Raising a lower bound with T1 and T2 operators, a few at a time: 6 electrons in 5 orbitals of the anion C[C-]=C=O with its C3–O bond stretched to 1.45 Å

The anion C₃H₃O⁻ (SMILES C[C-]=C=O, with its heavy atoms numbered from the left), with its C3–O bond stretched from 1.24 to 1.45 Å. Bond lengths in Å: C2–C3 1.22. We keep 6 electrons in 5 localized RHF/6-31G* orbitals, and freeze the other 24. Filled in the mean field: 1 = p(O), 2 = σ(C3–O), 3 = π(C2–C3). Empty: 4 = σ*(C3–O), 5 = π*(C2–C3).

Let a_p and b_p remove an up and a down electron from orbital p, and E_pq = a_p†a_q + b_p†b_q. Then H = Σ h_pq E_pq + ½ Σ (pq|rs) (E_pq E_rs − δ_qr E_ps) is defined by these rounded integrals, with h_pq = h_qp and (pq|rs) = (qp|rs) = (rs|pq). Any others are set to zero. That can drop small repulsion integrals, apart from their mean field, which we add to h. With that and the rounding, this H is only a model of the active space. Energies are in millihartree.
h11 = −2463, h22 = −3119, h33 = −1796, h44 = −2220, h55 = −1664, h12 = −9, h13 = −120, h15 = −118, h23 = −18, h24 = 191, h25 = 24, h34 = 23, h35 = 306, h45 = −15
(11|11) = 698, (11|22) = 573, (11|33) = 246, (11|44) = 588, (11|55) = 325, (22|22) = 754, (22|33) = 334, (22|44) = 700, (22|55) = 430, (33|33) = 482, (33|44) = 333, (33|55) = 469, (44|44) = 704, (44|55) = 429, (55|55) = 506
(12|12) = 46, (13|13) = 7, (14|14) = 29, (15|15) = 44, (23|23) = 11, (24|24) = 188, (25|25) = 26, (34|34) = 11, (35|35) = 126, (45|45) = 31
(11|13) = 11, (11|15) = 110, (11|23) = 7, (11|24) = −152, (11|25) = −6, (11|34) = −8, (11|35) = −62, (11|45) = −5, (22|12) = 3, (22|13) = 30, (22|15) = 34, (22|23) = 4, (22|24) = −42, (22|25) = −8, (22|34) = −9, (22|35) = −110, (22|45) = −8, (33|13) = −5, (33|15) = −48, (33|24) = 71, (33|34) = 5, (33|35) = 23, (44|12) = 3, (44|13) = 24, (44|15) = 49, (44|23) = 4, (44|24) = −67, (44|25) = −6, (44|34) = −8, (44|35) = −106, (44|45) = −7, (55|12) = 4, (55|13) = 7, (55|15) = −38, (55|24) = 76, (55|34) = 3, (55|35) = −27, (55|45) = −3
(12|14) = −24, (12|23) = 12, (12|25) = −11, (12|34) = 9, (12|45) = −24, (13|24) = 10, (13|35) = −26, (14|23) = 3, (14|25) = −12, (14|34) = 3, (15|24) = −68, (15|34) = −3, (15|35) = −4, (23|24) = −6, (23|25) = −15, (23|34) = 10, (23|35) = 4, (23|45) = −16, (24|34) = 4, (24|35) = −32, (25|34) = −14, (25|35) = −3, (25|45) = 24, (34|35) = 5, (34|45) = −16

E₀ is the lowest energy of this finite-basis H for 6 electrons with total spin 0. ⟨H⟩ is linear in the moments γ_pq = ⟨E_pq⟩ and Γ(pq|rs) = ⟨E_pq E_rs⟩ − δ_qr γ_ps, the spin-free one- and two-electron reduced density matrices (RDMs). As H is real, we can take the state to be real, with γ_pq = γ_qp and Γ(pq|rs) = Γ(rs|pq) = Γ(qp|sr). Minimizing ⟨H⟩ over all values of the moments that meet a chosen set of necessary conditions is a semidefinite program, and gives a lower bound (the variational 2-RDM method, or bootstrap).

Our operators are the excitations E_pq, the triplet excitations M_pq = √6 b_p†a_q, the singlet pairs S_pq = b_q a_p + b_p a_q, the triplet pairs T_pq = √6 a_q a_p, the hole pairs S† and T†, and c_p = √2 a_p and c†. The square roots only clear fractions. Averaging a state over all directions of its spin leaves γ and Γ unchanged, so we always do so, for trial states too. Then γ and Γ determine the averages of our operators' products, through ⟨a_p†a_q⟩ = γ_pq/2, ⟨a_p†b_r†b_s a_q⟩ = [2Γ(pq|rs) + Γ(ps|rq)]/6 and ⟨a_p†a_r†a_s a_q⟩ = [Γ(pq|rs) − Γ(ps|rq)]/6, and the same with a and b exchanged.

The N-representability conditions that we impose are:
- Sum rules, two for the number of electrons and one for the total spin: Σ γ_pp = 6, Σ_r Γ(pq|rr) = 5γ_pq and Σ_r Γ(pr|rq) = −γ_pq.
- The square O†O has ⟨O†O⟩ ≥ 0 for every real combination O of the operators in a chosen basis, so that their moment matrix ⟨A†B⟩ is positive semidefinite. It has a block for each type of operator, and the constant 1 counts as type E. Complete blocks give the P (S, T), Q (S†, T†) and G (E, M) conditions.

For a cubic operator O, the three-body terms cancel in the anticommutator {O†, O} = O†O + OO†, which we take as its square. So ⟨{O†, O}⟩ ≥ 0 is one more condition on the same moments (Erdahl). Cubic operators in the basis get blocks of their own, with entries ⟨{A†, B}⟩. The blocks Ec and Ma hold the products E_pq c_r (spin 1/2) and M_pq a_r (spin 3/2), and if complete they give the T2 condition. Sc and Ta hold S_pq c_r (spin 1/2) and T_pq a_r (spin 3/2), and give T1. Not all are independent, as S_pq c_r + S_qr c_p + S_rp c_q = 0.

This H is small enough to diagonalize, so we do that first. To make a trial state, we take the main kets of the exact lowest state, and optimize and round their amplitudes. This trial state, which we don't normalize, gives an upper bound. In its kets, pq creates the singlet pair a_p†b_q† + a_q†b_p†, and pp creates a_p†b_p†.
ψ = 1000|11 22 33⟩ − 139|11 22 55⟩ − 96|11 33 44⟩ + 33|15 24 33⟩ − 33|22 33 55⟩ − 32|15 22 33⟩ − 24|22 33 44⟩ − 20|13 22 55⟩ + 15|11 44 55⟩ − 14|11 23 45⟩ − 12|11 22 35⟩ − 11|11 33 55⟩ − 11|12 33 45⟩ − 10|11 22 45⟩ − 7|11 24 33⟩ + 7|24 33 55⟩ + 5|13 24 55⟩ + 5|15 22 34⟩ + 5|33 44 55⟩ − 4|11 22 44⟩ + 4|11 24 35⟩ + 4|13 22 44⟩ + 4|22 44 55⟩ − 3|11 22 34⟩ − 3|11 23 55⟩ + 2|11 23 44⟩ − 2|11 33 45⟩ + 2|11 35 44⟩ − 2|12 33 44⟩ + 2|14 22 35⟩ − 2|15 33 44⟩ − 2|22 33 45⟩
Its energy is U ≈ −8388.266, and its correlation energy, counted from its first ket, is 50. The orbitals hold 1.99, 1.97, 1.96, 0.03 and 0.05 electrons. By the gap we mean U minus the lower bound, and by a gain or loss a rise or fall of the lower bound. We also use E₀ to judge our progress and decide when to stop.

We start with every linear and quadratic operator in the basis. The bound is then −8390.269.

At each step we look for single operators or small groups that would rule out the current minimizer, and shortlist them, mainly by cheap estimates that use ψ. We try each candidate by solving again, and keep the one that raises the bound most per operator. Those that we show or work through are picked afterwards: the winner, and a sample that favours large gains and violations. Choices are made before rounding, and ties or very near ties are broken arbitrarily. Gains, losses and computed bounds follow from the rounded gaps, so a very small gain or loss shows as zero. Moments, matrix entries, weights and other diagnostics are each rounded from unrounded values, so they can disagree in the last digits, or show as zero when small. Numbers are computed in floating point unless they are called proved. Proved bounds are rounded outwards, and the windows between them come from the printed numbers, as do percentages. By the minimizer we mean the optimal moments, taken near their analytic centre if they aren't unique.

The dual solution is a certificate: it writes ⟨H⟩ as the bound plus nonnegative terms, such as weighted squares. A term's slack is its value in ψ, so the slacks add up to the gap and show where the bound, or ψ, falls short. In a tight certificate, an operator's square can therefore have a large weight only if the operator nearly annihilates ψ. A certificate's split into squares isn't unique, so squares that we quote in different places can come from different splits.

Step 1. The gap is 2.003. We try 24 candidates, and show 5.
Slack in each block or other part of the certificate, leaving out any that rounds to zero: E 0.98, M 0.24, S 0.13, S† 0.24, T† 0.41.
Terms with most slack, taking at most one from each block: the square of E24 + 0.36 E55 + 0.35 E33 − 0.65 + … with weight 414 has 0.38; the square of T24† − 0.32 T15† + 0.16 T14† + 0.12 T35† + … with weight 152 has 0.24; the square of M24 − 0.97 M35 − 0.27 M22 − 0.25 M44 + … with weight 30 has 0.15.
Gains from some candidates: E23c1, E23c5, E25c3, E43c5 and E45c5 → 0.138; M12a5, M22a4 and M32a5 → 0.128; M13a4, M22a4, M23a5, M32a5 and M33a4 → 0.238; M22a4 and M32a5 → 0.088; M41a4 and M52a4 → 0.010.
A larger group can help where its members can't. So when progress is slow, we may also add many of a block's operators at once, and repeatedly drop those that the certificate needs least. Of the groups along the way that are small enough for one step (never over 14) and keep over 15% of the gain that the pruning starts with, we take the one that gains most per operator. Blocks that are hardly violated or lack fewer than four operators are left out. A dash means that the operators added gain too little to be worth pruning, or that pruning left no such group. In block Ec the pruning starts from only 64 of the missing operators.
block | lowest eigenvalue if complete | missing operators | gain from all | group left by pruning | its gain | per operator
Ec | −0.018 | 125 | 1.922 | E21c2, E22c1, E32c1, E32c2, E32c3, E33c2, E52c4, E54c2, E54c3 | 0.327 | 0.036
Ma | −0.017 | 50 | 1.575 | M22a4, M23a5, M32a5, M41a3, M51a2 | 0.475 | 0.095
Sc | −0.019 | 50 | 1.460 | S11c3, S22c3, S23c5, S25c3, S33c1, S33c4, S33c5, S34c1, S34c5, S35c1, S55c1, S55c2, S55c3 | 0.244 | 0.019
We keep M22a4, M23a5, M32a5, M41a3 and M51a2.

If a square averages to −v at the minimizer, forcing it up to zero should raise the bound by about kv²/2, where k is its stiffness. A new operator often gains more than that, since it allows other squares too. One extra solve gives the stiffness of every square: 1/k = gᵀ(∇²Φ)⁻¹g, where g is the gradient of that average with respect to the independent moments, and Φ = −μ Σ log det is the interior-point solver's barrier, summed over the blocks and scalar inequalities, at the central path's point with μ = gap/200.

Step 2. The gap is 1.528. We try 50 candidates, and show 10.
(a) The minimizer has γ44 = 0.0300 (0.0271 in ψ). For A = S44c2 and B = S11c2,
⟨{A†, A}⟩ = 8 − 4γ22 − 8γ44 + 4Γ(22|44) + 4Γ(44|44) = 0.0036
⟨{A†, B}⟩ = 4Γ(14|14) = −0.223, ⟨{B†, B}⟩ = 8 − 8γ11 − 4γ22 + 4Γ(11|11) + 4Γ(11|22) = 7.82
So O = A + 0.03B has ⟨{O†, O}⟩ = −0.0027, against 0.0017 in ψ.
Adding S11c2 and S44c2 would give the enlarged matrix the lowest eigenvalue −0.0028, whose eigenvector's square has stiffness 3100, which suggests a gain of 0.012. They gain 0.011, though neither helps alone.
(b) The minimizer has Γ(22|55) = 0.0965 (0.0940 in ψ). For A = M23a5, B = M33a5, C = M32a5 and D = M41a3,
⟨{A†, A}⟩ = 3γ22 − 2Γ(22|33) − 2Γ(22|55) − Γ(23|32) − Γ(25|52) + Γ(33|55) − Γ(35|53) = 0.01301
⟨{A†, B}⟩ = 3γ23 − 3Γ(23|33) − 2Γ(23|55) − Γ(25|53) = 0.00444, ⟨{B†, B}⟩ = 3γ33 − 3Γ(33|33) − Γ(33|55) − 2Γ(35|53) = 0.0073
⟨{A†, C}⟩ = −3Γ(23|23) = −0.0081, ⟨{B†, C}⟩ = −3Γ(23|33) + Γ(23|55) − Γ(25|53) = 0.009, ⟨{C†, C}⟩ = 3γ33 − 2Γ(22|33) + Γ(22|55) − Γ(23|32) − Γ(25|52) − 2Γ(33|55) − Γ(35|53) = 0.18
⟨{A†, D}⟩ = Γ(14|25) + 2Γ(15|24) = 0.2682, ⟨{B†, D}⟩ = Γ(14|35) + 2Γ(15|34) = 0.048, ⟨{C†, D}⟩ = 0, ⟨{D†, D}⟩ = 3γ44 + Γ(11|33) − 2Γ(11|44) − Γ(13|31) − Γ(14|41) − 2Γ(33|44) − Γ(34|43) = 5.77
So O = A − 0.4B + 0.06C − 0.04D has ⟨{O†, O}⟩ = −0.00082, against 0.0018 in ψ.
Adding M33a5 would give eigenvalue −0.0011 and stiffness 31000, so we expect 0.019. It gains 0.057.
Gains from other candidates: M13a4 and M32a3 → 0.054; M21a3 → 0.007; M21a3, M33a4 and M43a5 → 0.056; M21a5 → 0.010; M23a4 → 0.046; M33a4 → 0.004; M41a5 → 0.011; M52a3 → 0.008.
We keep M33a5, which takes two electrons from π(C2–C3) and π*(C2–C3) and puts one into π(C2–C3).

Step 3. The gap is 1.471. We try 58 candidates, and show 11.
(a) The minimizer has Γ(23|54) = 0.018 (0.012 in ψ; coefficient −32 in ⟨H⟩, counting every term with this moment) and Γ(25|52) = −0.0515 (−0.0494 in ψ; coefficient 26 in ⟨H⟩). For A = M22a4, B = M54a5, C = M32a5 and D = M51a2,
⟨{A†, A}⟩ = 3γ22 − 3Γ(22|22) − Γ(22|44) − 2Γ(24|42) = 0.00629
⟨{A†, B}⟩ = Γ(22|55) + 2Γ(25|52) = −0.00673, ⟨{B†, B}⟩ = 3γ55 − Γ(44|55) − 2Γ(45|54) − 3Γ(55|55) = 0.0191
⟨{A†, C}⟩ = −2Γ(23|54) − Γ(24|53) = −0.0276, ⟨{B†, C}⟩ = −Γ(23|54) − 2Γ(24|53) = −0.0018, ⟨{C†, C}⟩ = 3γ33 − 2Γ(22|33) + Γ(22|55) − Γ(23|32) − Γ(25|52) − 2Γ(33|55) − Γ(35|53) = 0.181
⟨{A†, D}⟩ = 2Γ(14|25) + Γ(15|24) = 0.083, ⟨{B†, D}⟩ = Γ(14|25) − Γ(15|24) = −0.186, ⟨{C†, D}⟩ = 3Γ(15|35) = 0.11, ⟨{D†, D}⟩ = 3γ55 + Γ(11|22) − 2Γ(11|55) − Γ(12|21) − Γ(15|51) − 2Γ(22|55) − Γ(25|52) = 5.76
So O = A + 0.3B + 0.16C − 0.01D has ⟨{O†, O}⟩ = −0.00072, against 0.0018 in ψ.
Adding M54a5 would give eigenvalue −0.00080 and stiffness 39000, so we expect 0.012. It gains 0.033.
(b) The minimizer has γ44 = 0.0300 (0.0271 in ψ). For A = S44c2 and B = S11c2,
⟨{A†, A}⟩ = 8 − 4γ22 − 8γ44 + 4Γ(22|44) + 4Γ(44|44) = 0.0035
⟨{A†, B}⟩ = 4Γ(14|14) = −0.222, ⟨{B†, B}⟩ = 8 − 8γ11 − 4γ22 + 4Γ(11|11) + 4Γ(11|22) = 7.82
So O = A + 0.03B has ⟨{O†, O}⟩ = −0.0028, against 0.0017 in ψ.
Adding S11c2 and S44c2 would give eigenvalue −0.0028 and stiffness 3100, so we expect 0.012. They gain 0.011, though neither helps alone.
(c) The minimizer has Γ(44|55) = 0.015 (0.009 in ψ) and Γ(22|55) = 0.0963 (0.0940 in ψ). For A = M52a4 and B = M21a2,
⟨{A†, A}⟩ = 3γ55 + Γ(22|44) − 2Γ(22|55) − Γ(24|42) − Γ(25|52) − 2Γ(44|55) − Γ(45|54) = 0.0004
⟨{A†, B}⟩ = Γ(12|54) + 2Γ(14|52) = 0.0065, ⟨{B†, B}⟩ = 3γ22 − Γ(11|22) − 2Γ(12|21) − 3Γ(22|22) = 0.015
So O = A − 0.4B has ⟨{O†, O}⟩ = −0.0024, against 0.0018 in ψ.
Adding M21a2 and M52a4 would give eigenvalue −0.0022 and stiffness 6100, so we expect 0.015. They gain 0.019, and separately they gain 0.000 and 0.000.
Gains from other candidates: M11a4 and M13a4 → 0.057; M12a5 → 0.029; M21a2, M44a5 and M52a4 → 0.045; M21a3, M33a4 and M43a5 → 0.048; M23a4 → 0.007; M41a4, M44a5 and M52a4 → 0.037; M41a5 → 0.011; M42a3 → 0.006.
We keep M54a5, which takes two electrons from σ*(C3–O) and π*(C2–C3) and puts one into π*(C2–C3). The new certificate has M54a5 in the square of M22a4 + 0.8 M23a5 − 0.23 M33a5 + 0.13 M54a5 + …, with weight 68, and its cross terms with M54a5 supply −14 of the coefficient −32 of Γ(23|45) in ⟨H⟩.

Step 4. The gap is 1.438. We try 61 candidates, and show 9.
(a) The minimizer has Γ(44|55) = 0.015 (0.009 in ψ) and Γ(22|55) = 0.0973 (0.0940 in ψ). For A = M52a4 and B = M41a4,
⟨{A†, A}⟩ = 3γ55 + Γ(22|44) − 2Γ(22|55) − Γ(24|42) − Γ(25|52) − 2Γ(44|55) − Γ(45|54) = −0.0001
⟨{A†, B}⟩ = −2Γ(12|54) − Γ(14|52) = −0.0089, ⟨{B†, B}⟩ = 3γ44 − Γ(11|44) − 2Γ(14|41) − 3Γ(44|44) = 0.029
So O = A + 0.3B has ⟨{O†, O}⟩ = −0.0028, against 0.0014 in ψ.
Adding M41a4 and M52a4 would give eigenvalue −0.0027 and stiffness 6000, so we expect 0.022. They gain 0.023, and separately they gain 0.001 and 0.000.
(b) The minimizer has Γ(44|55) = 0.015 (0.009 in ψ) and Γ(25|45) = −0.0016 (0.0004 in ψ; coefficient 48 in ⟨H⟩). For A = M52a4, B = M44a5, C = M21a2 and D = M21a4,
⟨{A†, A}⟩ = 3γ55 + Γ(22|44) − 2Γ(22|55) − Γ(24|42) − Γ(25|52) − 2Γ(44|55) − Γ(45|54) = −0.0001
⟨{A†, B}⟩ = 3Γ(25|45) = −0.0048, ⟨{B†, B}⟩ = 3γ44 − 3Γ(44|44) − Γ(44|55) − 2Γ(45|54) = 0.012
⟨{A†, C}⟩ = Γ(12|54) + 2Γ(14|52) = 0.0075, ⟨{B†, C}⟩ = 0, ⟨{C†, C}⟩ = 3γ22 − Γ(11|22) − 2Γ(12|21) − 3Γ(22|22) = 0.016
⟨{A†, D}⟩ = −3Γ(12|52) = 0.003, ⟨{B†, D}⟩ = Γ(12|45) + 2Γ(15|42) = −0.025, ⟨{C†, D}⟩ = Γ(11|24) − Γ(12|41) − 3Γ(22|24) = 0.017, ⟨{D†, D}⟩ = 3γ22 − 2Γ(11|22) + Γ(11|44) − Γ(12|21) − Γ(14|41) − 2Γ(22|44) − Γ(24|42) = 0.077
So O = A + 0.6B − 0.5C + 0.3D has ⟨{O†, O}⟩ = −0.010, against 0.0039 in ψ.
Adding M21a2, M21a4, M44a5 and M52a4 would give eigenvalue −0.0066 and stiffness 5100, so we expect 0.11. They gain 0.134.
Gains from other candidates: M13a4 → 0.024; M13a4, M21a3, M33a4 and M43a5 → 0.093; M21a2 and M52a4 → 0.028; M21a3, M33a4 and M43a5 → 0.051; M44a5 → 0.009; M44a5 and M52a4 → 0.025; S11c4 and S22c4 → 0.023.
We keep M21a2, M21a4, M44a5 and M52a4. Since M21a4 puts an electron into the nearly full σ(C3–O), and its adjoint puts an electron into the nearly full p(O), both nearly annihilate ψ, and its square averages to only 0.070 there. The new certificate has M21a4 in the square of M22a4 − 0.94 M52a4 + 0.62 M21a2 − 0.26 M21a4 + …, with weight 18.

Step 5. The gap is 1.304. We try 46 candidates, and show 9.
Slack by part: E 0.47, M 0.14, S 0.06, S† 0.20, T† 0.21, Ma 0.22.
Terms with most slack: the square of E24 + 0.32 E33 + 0.32 E55 − 0.66 + … with weight 463 has 0.34; the square of M22a4 + 0.77 M23a5 − 0.21 M33a5 + 0.2 M32a5 + … with weight 76 has 0.15; the square of T24† + 0.79 T14† − 0.54 T35† − 0.44 T25† + … with weight 68 has 0.11.
(a) The minimizer has Γ(44|55) = 0.013 (0.009 in ψ) and Γ(22|55) = 0.098 (0.094 in ψ). For A = M52a4, B = M21a2, C = M32a3 and D = M21a4,
⟨{A†, A}⟩ = 3γ55 + Γ(22|44) − 2Γ(22|55) − Γ(24|42) − Γ(25|52) − 2Γ(44|55) − Γ(45|54) = 0.00315
⟨{A†, B}⟩ = Γ(12|54) + 2Γ(14|52) = 0.00622, ⟨{B†, B}⟩ = 3γ22 − Γ(11|22) − 2Γ(12|21) − 3Γ(22|22) = 0.0153
⟨{A†, C}⟩ = −Γ(33|45) − 2Γ(34|53) = −0.00185, ⟨{B†, C}⟩ = Γ(12|33) + 2Γ(13|32) = 0.0010, ⟨{C†, C}⟩ = 3γ33 − Γ(22|33) − 2Γ(23|32) − 3Γ(33|33) = 0.0049
⟨{A†, D}⟩ = −3Γ(12|52) = 0.0018, ⟨{B†, D}⟩ = Γ(11|24) − Γ(12|41) − 3Γ(22|24) = 0.0152, ⟨{C†, D}⟩ = 0, ⟨{D†, D}⟩ = 3γ22 − 2Γ(11|22) + Γ(11|44) − Γ(12|21) − Γ(14|41) − 2Γ(22|44) − Γ(24|42) = 0.078
So O = A − 0.5B + 0.4C + 0.1D has ⟨{O†, O}⟩ = −0.00072, against 0.0016 in ψ.
Adding M32a3 would give eigenvalue −0.0014 and stiffness 30000, so we expect 0.029. It gains 0.053.
(b) The minimizer has γ44 = 0.0298 (0.0271 in ψ). For A = S22c4 and B = S11c4,
⟨{A†, A}⟩ = 8 − 8γ22 − 4γ44 + 4Γ(22|22) + 4Γ(22|44) = 0.0056
⟨{A†, B}⟩ = 4Γ(12|12) = 0.0248, ⟨{B†, B}⟩ = 8 − 8γ11 − 4γ44 + 4Γ(11|11) + 4Γ(11|44) = 0.093
So O = A − 0.3B has ⟨{O†, O}⟩ = −0.00091, against 0.0023 in ψ.
Adding S11c4 and S22c4 would give eigenvalue −0.0010 and stiffness 5800, so we expect 0.003. They gain 0.003, though neither helps alone.
(c) The minimizer has Γ(14|41) = −0.0273 (−0.0248 in ψ; coefficient 29 in ⟨H⟩) and Γ(15|51) = −0.0316 (−0.0328 in ψ; coefficient 44 in ⟨H⟩). For A = M11a5 and B = M44a5,
⟨{A†, A}⟩ = 3γ11 − 3Γ(11|11) − Γ(11|55) − 2Γ(15|51) = 0.0029
⟨{A†, B}⟩ = −Γ(11|44) − 2Γ(14|41) = 0.0069, ⟨{B†, B}⟩ = 3γ44 − 3Γ(44|44) − Γ(44|55) − 2Γ(45|54) = 0.0126
So O = A − 0.5B has ⟨{O†, O}⟩ = −0.00085, against 0.0033 in ψ.
Adding M11a5 would give eigenvalue −0.0015 and stiffness 7900, so we expect 0.009. It gains 0.015.
Gains from other candidates: M12a5 → 0.030; M13a4, M33a4 and M43a5 → 0.084; M21a3, M33a4 and M43a5 → 0.077; M22a3 → 0.032; M42a4 → 0.003; M43a4 → 0.006.
We keep M32a3, which takes two electrons from σ(C3–O) and π(C2–C3) and puts one into π(C2–C3). The new certificate has M32a3 in the square of M23a5 + 0.89 M52a4 + 0.89 M22a4 + 0.44 M32a3 + …, with weight 26.

Step 6. The gap is 1.251. We try 44 candidates, and show 8.
(a) The minimizer has Γ(44|55) = 0.013 (0.009 in ψ) and Γ(22|55) = 0.0974 (0.0940 in ψ). For A = M52a4, B = M22a3, C = M21a2 and D = M43a4,
⟨{A†, A}⟩ = 3γ55 + Γ(22|44) − 2Γ(22|55) − Γ(24|42) − Γ(25|52) − 2Γ(44|55) − Γ(45|54) = 0.0035
⟨{A†, B}⟩ = −Γ(23|45) − 2Γ(25|43) = −0.00044, ⟨{B†, B}⟩ = 3γ22 − 3Γ(22|22) − Γ(22|33) − 2Γ(23|32) = 0.0194
⟨{A†, C}⟩ = Γ(12|54) + 2Γ(14|52) = 0.0062, ⟨{B†, C}⟩ = 2Γ(12|23) + Γ(13|22) = 0.0080, ⟨{C†, C}⟩ = 3γ22 − Γ(11|22) − 2Γ(12|21) − 3Γ(22|22) = 0.0151
⟨{A†, D}⟩ = −2Γ(23|45) − Γ(25|43) = −0.0020, ⟨{B†, D}⟩ = Γ(22|44) + 2Γ(24|42) = 0.0173, ⟨{C†, D}⟩ = 0, ⟨{D†, D}⟩ = 3γ44 − Γ(33|44) − 2Γ(34|43) − 3Γ(44|44) = 0.0205
So O = A + 0.9B − 0.8C − 0.6D has ⟨{O†, O}⟩ = −0.0023, against 0.0030 in ψ.
Adding M22a3 and M43a4 would give eigenvalue −0.0018 and stiffness 43000, so we expect 0.070. They gain 0.089, and separately they gain 0.026 and 0.004.
(b) The minimizer has Γ(14|41) = −0.0271 (−0.0248 in ψ; coefficient 29 in ⟨H⟩) and Γ(44|44) = 0.0222 (0.0195 in ψ). For A = M11a5, B = M44a5 and C = M21a4,
⟨{A†, A}⟩ = 3γ11 − 3Γ(11|11) − Γ(11|55) − 2Γ(15|51) = 0.0033
⟨{A†, B}⟩ = −Γ(11|44) − 2Γ(14|41) = 0.00674, ⟨{B†, B}⟩ = 3γ44 − 3Γ(44|44) − Γ(44|55) − 2Γ(45|54) = 0.0120
⟨{A†, C}⟩ = −2Γ(12|45) − Γ(15|42) = −0.0084, ⟨{B†, C}⟩ = Γ(12|45) + 2Γ(15|42) = −0.0242, ⟨{C†, C}⟩ = 3γ22 − 2Γ(11|22) + Γ(11|44) − Γ(12|21) − Γ(14|41) − 2Γ(22|44) − Γ(24|42) = 0.08
So O = A − 0.8B − 0.1C has ⟨{O†, O}⟩ = −0.0012, against 0.0045 in ψ.
Adding M11a5 would give eigenvalue −0.0013 and stiffness 6900, so we expect 0.006. It gains 0.010.
Gains from other candidates: M11a3 → 0.029; M11a3 and M53a5 → 0.088; M13a4 → 0.028; M22a3 → 0.026; M23a4 → 0.020; S11c4 and S22c4 → 0.005.
We keep M22a3 and M43a4.

Step 7. The gap is 1.162. We try 44 candidates, and show 11.
(a) The minimizer has γ44 = 0.0292 (0.0271 in ψ). For A = S22c4 and B = S11c4,
⟨{A†, A}⟩ = 8 − 8γ22 − 4γ44 + 4Γ(22|22) + 4Γ(22|44) = 0.00458
⟨{A†, B}⟩ = 4Γ(12|12) = 0.0220, ⟨{B†, B}⟩ = 8 − 8γ11 − 4γ44 + 4Γ(11|11) + 4Γ(11|44) = 0.093
So O = A − 0.2B has ⟨{O†, O}⟩ = −0.00050, against 0.0021 in ψ.
Adding S11c4 and S22c4 would give eigenvalue −0.00056 and stiffness 5800, so we expect 0.001. They gain 0.001.
(b) The minimizer has Γ(25|52) = −0.0518 (−0.0494 in ψ; coefficient 26 in ⟨H⟩) and Γ(23|54) = 0.016 (0.012 in ψ; coefficient −32 in ⟨H⟩). For A = M22a4, B = M54a5, C = M11a2 and D = M32a5,
⟨{A†, A}⟩ = 3γ22 − 3Γ(22|22) − Γ(22|44) − 2Γ(24|42) = 0.00578
⟨{A†, B}⟩ = Γ(22|55) + 2Γ(25|52) = −0.00615, ⟨{B†, B}⟩ = 3γ55 − Γ(44|55) − 2Γ(45|54) − 3Γ(55|55) = 0.0209
⟨{A†, C}⟩ = Γ(11|24) + 2Γ(12|41) = 0.00379, ⟨{B†, C}⟩ = 0, ⟨{C†, C}⟩ = 3γ11 − 3Γ(11|11) − Γ(11|22) − 2Γ(12|21) = 0.0208
⟨{A†, D}⟩ = −2Γ(23|54) − Γ(24|53) = −0.0247, ⟨{B†, D}⟩ = −Γ(23|54) − 2Γ(24|53) = −0.0007, ⟨{C†, D}⟩ = Γ(11|35) + 2Γ(13|51) = 0.0065, ⟨{D†, D}⟩ = 3γ33 − 2Γ(22|33) + Γ(22|55) − Γ(23|32) − Γ(25|52) − 2Γ(33|55) − Γ(35|53) = 0.182
So O = A + 0.3B − 0.2C + 0.14D has ⟨{O†, O}⟩ = −0.00048, against 0.0011 in ψ.
Adding M11a2 would give eigenvalue −0.00070 and stiffness 60000, so we expect 0.015. It gains 0.039.
Gains from other candidates: M12a5 → 0.028; M13a4, M33a4 and M43a5 → 0.073; M14a5 → 0.027; M21a3 → 0.013; M21a3, M33a4 and M43a5 → 0.072; M24a5 → 0.005; M41a5 → 0.013; M43a5 → 0.028; M51a5 → 0.024.
We keep M11a2, which takes two electrons from p(O) and σ(C3–O) and puts one into p(O).

Step 8. The gap is 1.123. We try 43 candidates, and show 7.
(a) The minimizer has Γ(44|44) = 0.0221 (0.0195 in ψ) and Γ(14|41) = −0.0269 (−0.0248 in ψ; coefficient 29 in ⟨H⟩). For A = M42a4, B = M11a2, C = M31a2 and D = M53a4,
⟨{A†, A}⟩ = 3γ44 − Γ(22|44) − 2Γ(24|42) − 3Γ(44|44) = 0.0034
⟨{A†, B}⟩ = Γ(11|44) + 2Γ(14|41) = −0.0065, ⟨{B†, B}⟩ = 3γ11 − 3Γ(11|11) − Γ(11|22) − 2Γ(12|21) = 0.021
⟨{A†, C}⟩ = Γ(13|44) + 2Γ(14|43) = −0.0035, ⟨{B†, C}⟩ = 3γ13 − 3Γ(11|13) − Γ(12|23) − 2Γ(13|22) = −0.013, ⟨{C†, C}⟩ = 3γ33 + Γ(11|22) − 2Γ(11|33) − Γ(12|21) − Γ(13|31) − 2Γ(22|33) − Γ(23|32) = 0.12
⟨{A†, D}⟩ = −2Γ(23|54) − Γ(24|53) = −0.0246, ⟨{B†, D}⟩ = 0, ⟨{C†, D}⟩ = 0, ⟨{D†, D}⟩ = 3γ55 + Γ(33|44) − 2Γ(33|55) − Γ(34|43) − Γ(35|53) − 2Γ(44|55) − Γ(45|54) = 0.18
So O = A + 0.3B + 0.1C + 0.1D has ⟨{O†, O}⟩ = −0.0020, against 0.0020 in ψ.
Adding M31a2, M42a4 and M53a4 would give eigenvalue −0.0038 and stiffness 9000, so we expect 0.065. They gain 0.103, and separately they gain 0.012, 0.004 and 0.022.
(b) The minimizer has Γ(14|41) = −0.0269 (−0.0248 in ψ; coefficient 29 in ⟨H⟩) and Γ(44|44) = 0.0221 (0.0195 in ψ). For A = M11a5, B = M44a5 and C = M21a4,
⟨{A†, A}⟩ = 3γ11 − 3Γ(11|11) − Γ(11|55) − 2Γ(15|51) = 0.0027
⟨{A†, B}⟩ = −Γ(11|44) − 2Γ(14|41) = 0.0065, ⟨{B†, B}⟩ = 3γ44 − 3Γ(44|44) − Γ(44|55) − 2Γ(45|54) = 0.0122
⟨{A†, C}⟩ = −2Γ(12|45) − Γ(15|42) = −0.0077, ⟨{B†, C}⟩ = Γ(12|45) + 2Γ(15|42) = −0.024, ⟨{C†, C}⟩ = 3γ22 − 2Γ(11|22) + Γ(11|44) − Γ(12|21) − Γ(14|41) − 2Γ(22|44) − Γ(24|42) = 0.08
So O = A − 0.7B − 0.1C has ⟨{O†, O}⟩ = −0.0014, against 0.0037 in ψ.
Adding M11a5 would give eigenvalue −0.0018 and stiffness 7600, so we expect 0.012. It gains 0.013.
Gains from other candidates: M21a3, M33a4 and M43a5 → 0.070; M23a4 → 0.014; M41a4 → 0.011; M42a4 and M53a4 → 0.059; M43a5 → 0.027.
We keep M31a2, M42a4 and M53a4.

Step 9. The gap is 1.020. We try 37 candidates, and show 7.
Gains from some candidates: M21a3 and M43a5 → 0.056; M21a5 → 0.016; M31a4 → 0.010; M32a4 → 0.012; M34a5 → 0.015; M41a2 → 0.026; M43a5 → 0.033.
We again add many operators at once and prune them. In block Ec the pruning starts from only 64 of the missing operators.
block | lowest eigenvalue if complete | missing operators | gain from all | group left by pruning | its gain | per operator
Ec | −0.0068 | 125 | 0.939 | – | – | –
Ma | −0.0093 | 32 | 0.592 | M12a5, M14a5, M21a5, M43a5 | 0.151 | 0.038
Sc | −0.010 | 50 | 0.506 | S11c2, S11c3, S11c5, S22c3, S23c5, S33c1, S33c5, S34c1, S35c1, S44c2, S45c3, S55c1, S55c3 | 0.091 | 0.0070
We keep M12a5, M14a5, M21a5 and M43a5.

Step 10. The gap is 0.869. We try 27 candidates, and show 6.
Terms with most slack: the square of E24 − 0.34 E15 + 0.32 E55 − 0.69 + … with weight 429 has 0.32; the square of M23a5 − 0.75 M52a4 + 0.59 M21a2 − 0.5 M22a3 + … with weight 30 has 0.08.
add | lowest eigenvector of the enlarged matrix | eigenvalue −v | eigenvector's square in ψ | k | kv²/2 | gain
M13a5 | 0.5 M22a4 + 0.4 M52a4 − 0.3 M21a2 − 0.2 M13a5 + … | −0.00033 | 0.00060 | 150000 | 0.008 | 0.021
M32a4 | 0.7 M32a4 + 0.5 M52a4 − 0.3 M21a2 − 0.2 M22a4 + … | −0.0017 | 0.00082 | 12000 | 0.017 | 0.038
M34a5 | 0.8 M54a5 + 0.4 M42a4 − 0.3 M12a5 + 0.021 M34a5 + … | −0.00072 | 0.00073 | 92000 | 0.024 | 0.038
M41a2 | 0.5 M52a4 − 0.5 M21a2 − 0.4 M23a5 − 0.022 M41a2 + … | −0.00065 | 0.00071 | 130000 | 0.027 | 0.044
M42a3 | 0.8 M23a5 + 0.4 M42a4 + 0.2 M32a3 + 0.005 M42a3 + … | −0.000080 | 0.00068 | 460000 | 0.001 | 0.005
M42a5 | 0.7 M42a4 − 0.4 M52a4 + 0.3 M11a2 − 0.09 M42a5 + … | −0.00080 | 0.00085 | 60000 | 0.019 | 0.035
We keep M41a2, which takes two electrons from p(O) and σ(C3–O) and puts one into σ*(C3–O). To see why M21a4 and M41a2 go together, note that M21a4|11 33 44⟩ = −M41a2|11 22 33⟩. These kets have amplitudes −96 and 1000 in ψ, so they cancel in M21a4 − 0.096 M41a2. Its square averages to 0.016 in ψ, against 0.070 for M21a4 alone.

Step 11. The gap is 0.825. We try 27 candidates, and show 8.
Slack by part: E 0.38, M 0.05, S 0.01, S† 0.08, T† 0.10, Ma 0.21.
add | eigenvector | −v | in ψ | k | kv²/2 | gain
M11a4 | 0.6 M22a4 + 0.5 M54a5 + 0.3 M42a4 − 0.2 M11a4 + … | −0.00014 | 0.00062 | 180000 | 0.002 | 0.007
M12a3 | 0.6 M23a5 − 0.4 M22a4 − 0.4 M42a4 + 0.2 M12a3 + … | −0.00047 | 0.00078 | 69000 | 0.008 | 0.011
M23a4 | 0.8 M23a5 + 0.3 M33a5 + 0.2 M44a5 + 0.1 M23a4 + … | −0.00069 | 0.0010 | 51000 | 0.012 | 0.018
M32a4 | 0.7 M32a4 + 0.5 M52a4 − 0.3 M21a2 − 0.2 M22a4 + … | −0.0015 | 0.00084 | 12000 | 0.014 | 0.024
M42a5 | 0.7 M42a4 − 0.4 M52a4 − 0.2 M22a3 − 0.1 M42a5 + … | −0.0011 | 0.00058 | 50000 | 0.030 | 0.053
M51a3 | 0.5 M52a4 − 0.5 M21a2 + 0.3 M22a3 + 0.012 M51a3 + … | −0.00044 | 0.00050 | 330000 | 0.032 | 0.042
M51a4 | 0.7 M11a2 − 0.5 M22a4 − 0.3 M51a4 − 0.1 M22a3 + … | −0.00055 | 0.00054 | 49000 | 0.007 | 0.012
M51a5 | 0.7 M23a5 − 0.4 M54a5 + 0.3 M51a5 − 0.3 M22a4 + … | −0.00034 | 0.00073 | 37000 | 0.002 | 0.012
We keep M42a5, which takes two electrons from σ(C3–O) and π*(C2–C3) and puts one into σ*(C3–O).

Step 12. The gap is 0.772. We try 30 candidates.
As a check, we then solve for each operator not yet in block Ma, with these gains: M11a3 → 0.005; M11a4 → 0.004; M11a5 → 0.013; M12a3 → 0.010; M12a4 → 0.009; M13a4 → 0.016; M13a5 → 0.033; M21a3 → 0.008; M22a5 → 0.013; M23a4 → 0.010; M24a5 → 0.013; M31a3 → 0.006; M31a4 → 0.014; M31a5 → 0.035; M32a4 → 0.018; M33a4 → 0.004; M34a5 → 0.040; M41a4 → 0.002; M41a5 → 0.003; M42a3 → 0.006; M51a3 → 0.045; M51a4 → 0.012; M51a5 → 0.009; M52a3 → 0.004; M52a5 → 0.000; M53a5 → 0.005.
The best of these is also the best of our candidates. We keep M51a3, which takes two electrons from p(O) and π(C2–C3) and puts one into π*(C2–C3). Note that M33a5|13 22 55⟩ = −M51a3|11 22 33⟩. These kets have amplitudes −20 and 1000 in ψ, so they cancel in M33a5 − 0.02 M51a3. Its square averages to 0.0031 in ψ, against 0.0054 for M33a5 alone.

Step 13. The gap is 0.727. We try 24 candidates, and show 9.
add | eigenvector | −v | in ψ | k | kv²/2 | gain
M11a4 | 0.5 M22a4 + 0.4 M54a5 − 0.3 M52a4 − 0.2 M11a4 + … | −0.00014 | 0.00041 | 200000 | 0.002 | 0.006
M12a4 | 0.5 M52a4 − 0.5 M12a4 + 0.4 M42a4 + 0.3 M54a5 + … | −0.00056 | 0.00049 | 16000 | 0.003 | 0.007
M32a4 | 0.6 M32a4 + 0.6 M52a4 − 0.3 M21a2 − 0.2 M33a5 + … | −0.0013 | 0.00073 | 11000 | 0.009 | 0.013
M33a4 | 0.5 M22a4 − 0.3 M52a4 + 0.3 M54a5 + 0.2 M33a4 + … | −0.00013 | 0.00046 | 220000 | 0.002 | 0.006
M34a5 | 0.8 M54a5 + 0.3 M42a4 − 0.3 M12a5 + 0.022 M34a5 + … | −0.00066 | 0.00054 | 99000 | 0.022 | 0.039
M41a4 | 0.6 M23a5 − 0.4 M54a5 − 0.3 M21a2 − 0.1 M41a4 + … | −0.000033 | 0.00040 | 180000 | <0.001 | 0.001
M42a3 | 0.7 M23a5 − 0.4 M33a5 + 0.3 M22a3 + 0.008 M42a3 + … | −0.00015 | 0.00029 | 170000 | 0.002 | 0.009
M51a4 | 0.6 M22a4 − 0.6 M11a2 + 0.3 M42a4 + 0.2 M51a4 + … | −0.00037 | 0.00033 | 73000 | 0.005 | 0.014
M52a3 | 0.8 M23a5 − 0.4 M54a5 + 0.2 M42a4 + 0.008 M52a3 + … | −0.000080 | 0.00045 | 390000 | 0.001 | 0.004
We keep M34a5, which takes two electrons from σ*(C3–O) and π*(C2–C3) and puts one into π(C2–C3).

Step 14. The gap is 0.688. We try 24 candidates, and show 4.
Gains from some candidates: M11a4 → 0.023; M13a4 → 0.026; M31a3 → 0.006; M32a4 → 0.014.
We again add many operators at once and prune them. In block Ec the pruning starts from only 64 of the missing operators.
block | lowest eigenvalue if complete | missing operators | gain from all | group left by pruning | its gain | per operator
Ec | −0.0027 | 125 | 0.607 | – | – | –
Ma | −0.0024 | 24 | 0.260 | M12a4, M13a5, M23a4, M24a5, M31a5, M32a4, M42a3 | 0.144 | 0.021
Sc | −0.0035 | 50 | 0.234 | S11c3, S11c5, S22c3, S33c1, S33c5, S35c1, S55c3 | 0.036 | 0.0051
We keep M13a4, which takes two electrons from π(C2–C3) and σ*(C3–O) and puts one into p(O).

Step 15. The gap is 0.662. We try 24 candidates, and show 9.
add | eigenvector | −v | in ψ | k | kv²/2 | gain
M11a3 | 0.5 M52a4 − 0.5 M23a5 − 0.5 M22a4 − 0.08 M11a3 + … | −0.000075 | 0.00024 | 560000 | 0.002 | 0.006
M11a3, M13a5 | 0.8 M13a5 − 0.3 M44a5 + 0.3 M11a3 − 0.2 M32a3 + … | −0.0014 | 0.00047 | 17000 | 0.017 | 0.033
M11a5 | 0.5 M52a4 + 0.4 M11a5 − 0.4 M21a2 − 0.3 M54a5 + … | −0.00020 | 0.00024 | 58000 | 0.001 | 0.004
M31a4 | 0.6 M54a5 + 0.4 M32a3 + 0.4 M22a4 + 0.3 M31a4 + … | −0.00062 | 0.00036 | 90000 | 0.017 | 0.036
M31a5 | 0.7 M23a5 + 0.3 M44a5 − 0.3 M54a5 − 0.2 M31a5 + … | −0.000090 | 0.00056 | 120000 | <0.001 | 0.002
M32a4 | 0.6 M32a4 + 0.6 M52a4 − 0.3 M21a2 − 0.2 M33a5 + … | −0.0014 | 0.00055 | 10000 | 0.010 | 0.014
M42a3 | 0.7 M23a5 − 0.5 M33a5 + 0.2 M44a5 + 0.009 M42a3 + … | −0.00023 | 0.00037 | 87000 | 0.002 | 0.011
M51a4 | 0.5 M11a2 − 0.5 M42a4 + 0.4 M54a5 − 0.3 M51a4 + … | −0.00065 | 0.00041 | 36000 | 0.008 | 0.018
M51a5 | 0.5 M23a5 − 0.4 M54a5 + 0.3 M22a3 + 0.3 M51a5 + … | −0.00027 | 0.00058 | 42000 | 0.002 | 0.009
We keep M31a4, which takes two electrons from p(O) and σ*(C3–O) and puts one into π(C2–C3). Since M31a4 takes an electron from the nearly empty σ*(C3–O), and its adjoint puts an electron into the nearly full p(O), both nearly annihilate ψ, and its square averages to only 0.028 there. The new certificate has M31a4 in the square of M54a5 − 0.56 M21a5 − 0.5 M12a5 + 0.26 M31a4 + …, with weight 54.

In tables, O combines the new operators, and perhaps some already in the basis, so that its square has a negative average at the minimizer.

Steps 16 to 21, showing only what we keep:
step | gap | add | O | ⟨{O†, O}⟩ | in ψ | gain
16 | 0.626 | M32a4 | M32a4 + 0.9 M52a4 − 0.4 M21a2 − 0.3 M33a5 | −0.0014 | 0.0029 | 0.018
17 | 0.608 | M31a5 | (no short one found with round coefficients and a sizeable violation) | – | – | 0.014
18 | 0.594 | M11a3, M13a5 | M13a5 − 0.4 M33a5 + 0.3 M11a3 − 0.3 M44a5 + 0.23 M31a5 + 0.05 M13a4 | −0.00089 | 0.0010 | 0.056
19 | 0.538 | M42a3 | (no short one found with round coefficients and a sizeable violation) | – | – | 0.014
20 | 0.524 | M12a4 | (no short one found with round coefficients and a sizeable violation) | – | – | 0.013
21 | 0.511 | M23a4, M24a5 | (no short one found with round coefficients and a sizeable violation) | – | – | 0.026

Step 22. The gap is 0.485. We try 15 candidates, and show 7.
Terms with most slack: the square of E24 − 0.35 E15 + 0.27 E33 − 0.68 + … with weight 424 has 0.27.
Gains from some candidates: M11a5 → 0.008; M12a3 → 0.009; M31a3 → 0.008; M33a4 → 0.005; M41a4 → 0.004; M51a4, M51a5 and M52a5 → 0.008; M52a3 → 0.005.
We again add many operators at once and prune them. In block Ec the pruning starts from only 64 of the missing operators.
block | lowest eigenvalue if complete | missing operators | gain from all | group left by pruning | its gain | per operator
Ec | −0.0014 | 125 | 0.404 | – | – | –
Ma | −0.00053 | 14 | 0.057 | M11a5, M12a3 | 0.022 | 0.011
Sc | −0.0017 | 50 | 0.081 | S11c3, S15c3, S22c3, S23c1, S33c2, S33c5, S44c2, S44c3, S45c1, S55c1, S55c2, S55c3, S55c4 | 0.016 | 0.0012
We keep M11a5 and M12a3.

At steps 2, 3, 16 and 17 we also tried adding many operators at once and pruning them, but got no better small group. With 38 operators added, the bound is −8388.729 and the gap is 0.463. We stop here, after trying two more steps and undoing them, because they gain little per operator. The first one's best candidate, M21a3, M31a3 and M33a4, found by adding many operators at once and pruning them, would gain 0.017, which is only 0.0057 per operator.

To judge what completing one block would gain, we can add up kv²/2 over the negative eigenvectors that it would have at the last minimizer:
block | lowest eigenvalue | Σ kv²/2 | gain
Ec | −0.0013 | 0.21 | 0.385
Ma | −0.00060 | 0.013 | 0.035
Sc | −0.0014 | 0.060 | 0.072
Ta | 0 | 0 | 0.000
Completing every cubic block would leave a gap of 0.077.

To see which of the first 18 choices still matter, we take each out of the final basis in turn:
operators | gain when added | loss if removed now
M22a4, M23a5, M32a5, M41a3, M51a2 | 0.475 | 0.208
M33a5 | 0.057 | 0.014
M54a5 | 0.033 | 0.069
M21a2, M21a4, M44a5, M52a4 | 0.134 | 0.260
M32a3 | 0.053 | 0.005
M22a3, M43a4 | 0.089 | 0.041
M11a2 | 0.039 | 0.003
M31a2, M42a4, M53a4 | 0.103 | 0.023
M12a5, M14a5, M21a5, M43a5 | 0.151 | 0.131
M41a2 | 0.044 | 0.069
M42a5 | 0.053 | 0.011
M51a3 | 0.045 | 0.031
M34a5 | 0.039 | 0.019
M13a4 | 0.026 | 0.013
M31a4 | 0.036 | 0.014
M32a4 | 0.018 | 0.030
M31a5 | 0.014 | 0.019
M11a3, M13a5 | 0.056 | 0.052

Call an orbital full if it holds over 1.5 electrons in ψ, empty if under 0.5, and otherwise half-full. This is what the bound loses when a whole class of operators is taken out of the basis, leaving aside the constant and any linear operators:
block | takes electrons from | puts them into | operators | loss
Ma | full, full | full | 7 | 0.205
Ma | empty, full | full | 15 | 0.907
Ma | empty, empty | full | 3 | 0.127
Ma | full, full | empty | 5 | 0.226
Ma | empty, full | empty | 6 | 0.270
Ma | empty, empty | empty | 2 | 0.226

The sum-of-squares certificate for the conditions that we chose, rounded to rational numbers and verified in exact arithmetic, proves E₀ ≥ −8388.729. These are some of its main squares:
weight | operator | slack
94 | M22a4 − 0.36 M13a5 + 0.22 M12a5 + 0.18 M21a5 + … | 0.009
68 | M23a5 + 0.27 M32a3 − 0.22 M43a5 + 0.2 M42a4 + … | 0.017
60 | M54a5 − 0.45 M12a5 − 0.38 M21a5 + 0.28 M33a5 + … | 0.014
53 | M12a4 − 0.5 M13a5 + 0.45 M31a5 − 0.25 M11a5 + … | 0.008
46 | M33a5 + 0.56 M21a4 + 0.39 M44a5 − 0.27 M52a4 + … | 0.007
39 | M32a4 + 0.65 M11a5 + 0.54 M13a5 + 0.34 M21a4 + … | 0.014

With the trial state, we have proved −8388.729 ≤ E₀ ≤ −8388.265, a window of 0.464, or 0.93% of ψ's correlation energy. Our earlier diagonalization gave E₀ ≈ −8388.310, so the lower bound is off by 0.419 and the upper by 0.045.